Temple's inequality for a three-term power-law potential on the half-line

(a) A particle on the half-line x > 0, with ψ(0) = 0, has H = −d²/dx² + V with V = x⁴/2 − 10/x + 2/x² (ħ²/2m = 1). E₀ is its lowest energy. Enclose E₀ from the mean and variance of H in simple states, with a proved bound on the next level.
(b) As in (a), with V = x⁴ − 10/x + 2/x².

Bounds are rounded outwards (lower ones down, upper ones up), and energy variances are rounded up. Gaps and percentages come from the rounded numbers as printed.

(a) Writing ψ = xf(x) makes f a radial function in 3 dimensions, with ∇²f = f″ + 2f′/x and weight x².

Let E₁ be the next level. The isotonic potential V₀ = 4x² + 17/(256x²) has levels eₙ = 2(4n + 25/8). Since
  x²(V − V₀ + 109/8) = x⁶/2 − 4x⁴ + 109x²/8 − 10x + 495/256 = (x − 2/5)²[x(x − 2)²(x/2 + 12/5) + (96/25)(x − 33/20)² + 5323/5000] + (1/4)(x − 3/5)² + 21x/3125 + 443/800000 ≥ 0
min–max gives E₁ ≥ 57/4 − 109/8 = 5/8.

If E₁ ≥ ρ, then (H − E₀)(H − ρ) ≥ 0, so a state of mean energy η < ρ and variance σ² gives Temple's bounds η − σ²/(ρ − η) ≤ E₀ ≤ η. Take ρ = 5/8.

For f = φ = x e^(−3x), (H + 9)f = (x⁴/2 + 2/x)φ. Averaging over the normalized φ², ⟨xⁿ⁺¹⟩/⟨xⁿ⟩ = (n + 5)/6, so ⟨1/x²⟩ = 3, ⟨1/x⟩ = 3/2, ⟨x³⟩ = 35/36, ⟨x⁴⟩ = 35/27 and ⟨x⁸⟩ = 1925/162. Then
  (f, (H + 9)f) = ⟨x⁴/2 + 2/x⟩ = 35/54 + 3 = 197/54
  ‖(H + 9)f‖² = ⟨x⁸/4 + 2x³ + 4/x²⟩ = 1925/648 + 35/18 + 12 = 10961/648
so η = −9 + 197/54 = −289/54 and σ² = 10961/648 − (197/54)² < 3.61. Thus E₀ ≥ −289/54 − 3.61/(5/8 + 289/54) > −5.96.

So −5.96 ≤ E₀ ≤ −5.35, a gap of 8.7% of the zero-point energy (6.99). Numerically (uncertified) E₀ ≈ −5.499. On the same scale the lower bound misses it by 6.6%, and the upper by 2.1%. With the numerical E₁ ≈ 2.485 for ρ, this state would give about −5.812 (uncertified).

(b) The isotonic potential V₀ = 25x²/4 + 5/(16x²) has levels eₙ = (5/2)(4n + 7/2). Since
  x²(V − V₀ + 16) = x⁶ − 25x⁴/4 + 16x² − 10x + 27/16 = (x − 1/3)²[(x − 5/3)²(x² + 4x + 167/36) + x/3 + 91/108] + (1/4)(x − 65/81)² + 119/104976 ≥ 0
min–max gives E₁ ≥ 75/4 − 16 = 11/4.

Take ρ = 11/4.

For f = φ = x e^(−3x), (H + 9)f = (x⁴ + 2/x)φ. Averaging over the normalized φ², ⟨xⁿ⁺¹⟩/⟨xⁿ⟩ = (n + 5)/6, so ⟨1/x²⟩ = 3, ⟨1/x⟩ = 3/2, ⟨x³⟩ = 35/36, ⟨x⁴⟩ = 35/27 and ⟨x⁸⟩ = 1925/162. Then
  (f, (H + 9)f) = ⟨x⁴ + 2/x⟩ = 35/27 + 3 = 116/27
  ‖(H + 9)f‖² = ⟨x⁸ + 4x³ + 4/x²⟩ = 1925/162 + 35/9 + 12 = 4499/162
so η = −9 + 116/27 = −127/27 and σ² = 4499/162 − (116/27)² < 9.32. Thus E₀ ≥ −127/27 − 9.32/(11/4 + 127/27) > −5.96.

So −5.96 ≤ E₀ ≤ −4.70, a gap of 17% of the zero-point energy (7.45). Numerically (uncertified) E₀ ≈ −5.029. On the same scale the lower bound misses it by 12%, and the upper by 4.4%. With the numerical E₁ ≈ 4.654 for ρ, this state would give about −5.700 (uncertified).